Effective mass along ∇x from the ground state's density, in a rhombohedral lattice with space group R3

In the infinite continuum, H = −∇² + (∇²√ρ)/√ρ has ground state √ρ, where

ρ = 1 + 0.25 C₁ − 0.1 C₂ + 0.15 C₃
C₁ = cos(x + z) + cos(y − z) + cos(x − y − z)
C₂ = sin(x − 2z) − sin(y + 2z) − sin(x − y + 2z)
C₃ = sin(2x − y) − sin(x − 2y) − sin(x + y)

The coordinates are the phases of the reciprocal basis vectors, in which ∇² = ∂x² + ∂x∂y + ∂y² + 0.25∂z². For small k along ∇x the lowest band is φ|k|². Bound φ = m/m*, which is also a mean-field condensate's superfluid fraction at this density.

Bounds and percentage ranges are rounded outwards (lower limits down, upper ones up). Percentages come from the printed numbers.

For periodic u, the state √ρ exp(iκ(x + u)) has energy κ²J, where J = ⟨ρ|∇(x + u)|²⟩ is a mean over the cell. The best u is exact to order κ², so φ = min J. Subdividing the cell proves 0.08 ≤ ρ ≤ 1.92, so φ ≥ 0.08. By Cauchy–Schwarz, any conserved current also gives a lower bound. A uniform one gives φ ≥ 1/⟨1/ρ⟩ ≥ 0.80. At fixed x, ρ averages to 1, so no u(x) improves on φ ≤ 1.

Any u has a residual r = ∇·ρ∇(x + u), and correcting it would lower J by exactly ⟨r (−∇·ρ∇)⁻¹ r⟩. Replacing ρ there by its extremes puts the minimum between J − R/0.08 and J − R/1.92, where R = ⟨r (−∇²)⁻¹ r⟩. These 42 waves are needed, with −∇²f = tf:

wave | t | mean square
f₁ = sin(x + z) | 1.25 | 1/2
f₂ = sin(x − y − z) | 1.25 | 1/2
f₃ = sin(y − z) | 1.25 | 1/2
f₄ = cos(x − 2z) | 2 | 1/2
f₅ = cos(x − y + 2z) | 2 | 1/2
f₆ = cos(y + 2z) | 2 | 1/2
f₇ = cos(2x − y) | 3 | 1/2
f₈ = cos(x + y) | 3 | 1/2
f₉ = cos(x + z) | 1.25 | 1/2
f₁₀ = cos(x − y − z) | 1.25 | 1/2
f₁₁ = cos(y − z) | 1.25 | 1/2
f₁₂ = sin(x − 2z) | 2 | 1/2
f₁₃ = sin(x − y + 2z) | 2 | 1/2
f₁₄ = sin(y + 2z) | 2 | 1/2
f₁₅ = cos 3z | 2.25 | 1/2
f₁₆ = sin(2x − y) | 3 | 1/2
f₁₇ = sin(x + y) | 3 | 1/2
f₁₈ = sin(x − 2y) | 3 | 1/2
f₁₉ = cos(2x − z) | 4.25 | 1/2
f₂₀ = cos(2x − 2y + z) | 4.25 | 1/2
f₂₁ = cos(2y + z) | 4.25 | 1/2
f₂₂ = sin(2x + 2z) | 5 | 1/2
f₂₃ = sin(2x − 2y − 2z) | 5 | 1/2
f₂₄ = sin(2y − 2z) | 5 | 1/2
f₂₅ = cos(2x − y + 3z) | 5.25 | 1/2
f₂₆ = cos(2x − y − 3z) | 5.25 | 1/2
f₂₇ = cos(x + y + 3z) | 5.25 | 1/2
f₂₈ = cos(x − 2y − 3z) | 5.25 | 1/2
f₂₉ = cos(3x − y + z) | 7.25 | 1/2
f₃₀ = cos(3x − 2y − z) | 7.25 | 1/2
f₃₁ = cos(2x + y + z) | 7.25 | 1/2
f₃₂ = cos(2x − 3y − z) | 7.25 | 1/2
f₃₃ = cos(x + 2y − z) | 7.25 | 1/2
f₃₄ = sin(3x − y − 2z) | 8 | 1/2
f₃₅ = sin(3x − 2y + 2z) | 8 | 1/2
f₃₆ = sin(2x + y − 2z) | 8 | 1/2
f₃₇ = sin(x + 2y + 2z) | 8 | 1/2
f₃₈ = sin 3x | 9 | 1/2
f₃₉ = sin(3x − 3y) | 9 | 1/2
f₄₀ = sin 3y | 9 | 1/2
f₄₁ = sin(4x − 2y) | 12 | 1/2
f₄₂ = sin(2x + 2y) | 12 | 1/2

∇x·∇C₁ = −f₁ − 0.5 f₂ − 0.5 f₃, ∇x·∇C₂ = f₄ − 0.5 f₅ − 0.5 f₆ and ∇x·∇C₃ = 1.5 f₇ − 1.5 f₈. So u = 0 has r = −0.25 f₁ − 0.125 f₂ − 0.125 f₃ − 0.1 f₄ + 0.05 f₅ + 0.05 f₆ + 0.225 f₇ − 0.225 f₈ and R = 0.25²×(1/2)/1.25 + 0.125²×(1/2)/1.25 + 0.125²×(1/2)/1.25 + 0.1²×(1/2)/2 + 0.05²×(1/2)/2 + 0.05²×(1/2)/2 + 0.225²×(1/2)/3 + 0.225²×(1/2)/3 ≈ 0.05813, giving 0.273 ≤ φ ≤ 0.970, which gains nothing from below. Next vary u in f₁, f₂, f₇ and f₈.

−∇·(C₁∇f₁) = (1/2) f₁₃ + (1/2) f₁₄ + (3/4) f₁₆ + (3/4) f₁₇ + (5/4) f₂₂
−∇·(C₂∇f₁) = −(1/8) f₁₀ − (1/8) f₁₁ + (3/8) f₁₅ − (7/8) f₁₉ + (9/8) f₂₅ + (9/8) f₂₇
−∇·(C₃∇f₁) = −(1/8) f₁₀ + (1/8) f₁₁ + (5/8) f₂₀ − (5/8) f₂₁ − (11/8) f₂₉ + (11/8) f₃₁
−∇·(C₁∇f₂) = (1/2) f₁₂ − (1/2) f₁₄ + (3/4) f₁₆ + (3/4) f₁₈ + (5/4) f₂₃
−∇·(C₂∇f₂) = (1/8) f₉ + (1/8) f₁₁ − (3/8) f₁₅ + (7/8) f₂₀ − (9/8) f₂₆ − (9/8) f₂₈
−∇·(C₃∇f₂) = −(1/8) f₉ + (1/8) f₁₁ + (5/8) f₁₉ − (5/8) f₂₁ − (11/8) f₃₀ + (11/8) f₃₂
−∇·(C₁∇f₇) = (3/4) f₉ + (3/4) f₁₀ + (3/2) f₁₉ + (3/2) f₂₀ + (9/4) f₂₉ + (9/4) f₃₀
−∇·(C₂∇f₇) = (3/4) f₁₂ − (3/4) f₁₃ − (3/2) f₂₂ + (3/2) f₂₃ + (9/4) f₃₄ − (9/4) f₃₅
−∇·(C₃∇f₇) = (3/4) f₁₇ + (3/4) f₁₈ − (9/4) f₃₈ − (9/4) f₃₉ + 3 f₄₁
−∇·(C₁∇f₈) = (3/4) f₉ + (3/4) f₁₁ + (3/2) f₁₉ + (3/2) f₂₁ + (9/4) f₃₁ + (9/4) f₃₃
−∇·(C₂∇f₈) = (3/4) f₁₂ − (3/4) f₁₄ − (3/2) f₂₂ + (3/2) f₂₄ + (9/4) f₃₆ − (9/4) f₃₇
−∇·(C₃∇f₈) = −(3/4) f₁₆ + (3/4) f₁₈ + (9/4) f₃₈ + (9/4) f₄₀ − 3 f₄₂

With coefficients c₁, c₂, c₇ and c₈, J = 1 + 0.25 c₁ + 0.125 c₂ − 0.225 c₇ + 0.225 c₈ + 0.625 c₁² + 0.625 c₂² + 1.5 c₇² + 1.5 c₈². Near its minimum, u = −0.2 f₁ − 0.1 f₂ + 0.07 f₇ − 0.07 f₈ has J ≈ 0.952 and
r = −0.125 f₃ − 0.1 f₄ + 0.05 f₅ + 0.05 f₆ + 0.015 f₇ − 0.015 f₈ − 0.003125 f₉ − 0.014375 f₁₀ + 0.02 f₁₁ + 0.0125 f₁₂ + 0.01975 f₁₃ + 0.01775 f₁₄ − 0.00375 f₁₅ + 0.048375 f₁₆ + 0.029625 f₁₇ + 0.01875 f₁₈ + 0.026875 f₁₉ − 0.01625 f₂₀ − 0.001875 f₂₁ + 0.0625 f₂₂ + 0.04175 f₂₃ − 0.0105 f₂₄ − 0.0225 f₂₅ + 0.01125 f₂₆ − 0.0225 f₂₇ + 0.01125 f₂₈ − 0.080625 f₂₉ − 0.06 f₃₀ + 0.080625 f₃₁ + 0.020625 f₃₂ + 0.039375 f₃₃ + 0.01575 f₃₄ − 0.01575 f₃₅ − 0.01575 f₃₆ + 0.01575 f₃₇ + 0.04725 f₃₈ + 0.023625 f₃₉ + 0.023625 f₄₀ − 0.0315 f₄₁ − 0.0315 f₄₂.
Then R ≈ 0.0136 (its largest parts being 46% from f₃, 18% from f₄ and 4.6% from f₅), so 0.78 ≤ φ ≤ 0.95. The best u has the symmetry of ∇x·∇ρ, and all such waves up to a cutoff give:

symmetrized waves in u | J ≤ | φ ≥ | φ ≤ | width/(1 − φ) | time
20 with t ≤ 3 | 0.941 | 0.896 | 0.939 | 67% | 1 ms
50 with t ≤ 5.25 | 0.939 | 0.907 | 0.938 | 48% | 6 ms
112 with t ≤ 11 | 0.9363 | 0.9306 | 0.9360 | 8.4% | 7 ms
280 with t ≤ 19.25 | 0.93568 | 0.93481 | 0.93565 | 1.3% | 16 ms
396 with t ≤ 23.25 | 0.93562 | 0.93524 | 0.93561 | 0.57% | 24 ms

So 1.06882 ≤ m*/m ≤ 1.06925. The table's percentages take 1 − φ as 0.06439. Second order in ρ − 1 gives 1 − 0.05813, which is provably too high, by 9.7% to 11% of 1 − φ. Along ∇z, φ lies in [0.9709, 0.9710], so that direction is lighter.

Changing the modulation gives:

ρ | second order | certified φ
1 + 0.125 C₁ − 0.05 C₂ + 0.075 C₃ | 0.9855 | [0.9851, 0.9852]
1 − 0.1 C₂ + 0.15 C₃ | 0.9794 | [0.9788, 0.9789]
1 + 0.25 C₁ + 0.15 C₃ | 0.9456 | [0.9410, 0.9411]
1 + 0.25 C₁ − 0.1 C₂ | 0.9588 | [0.9550, 0.9552]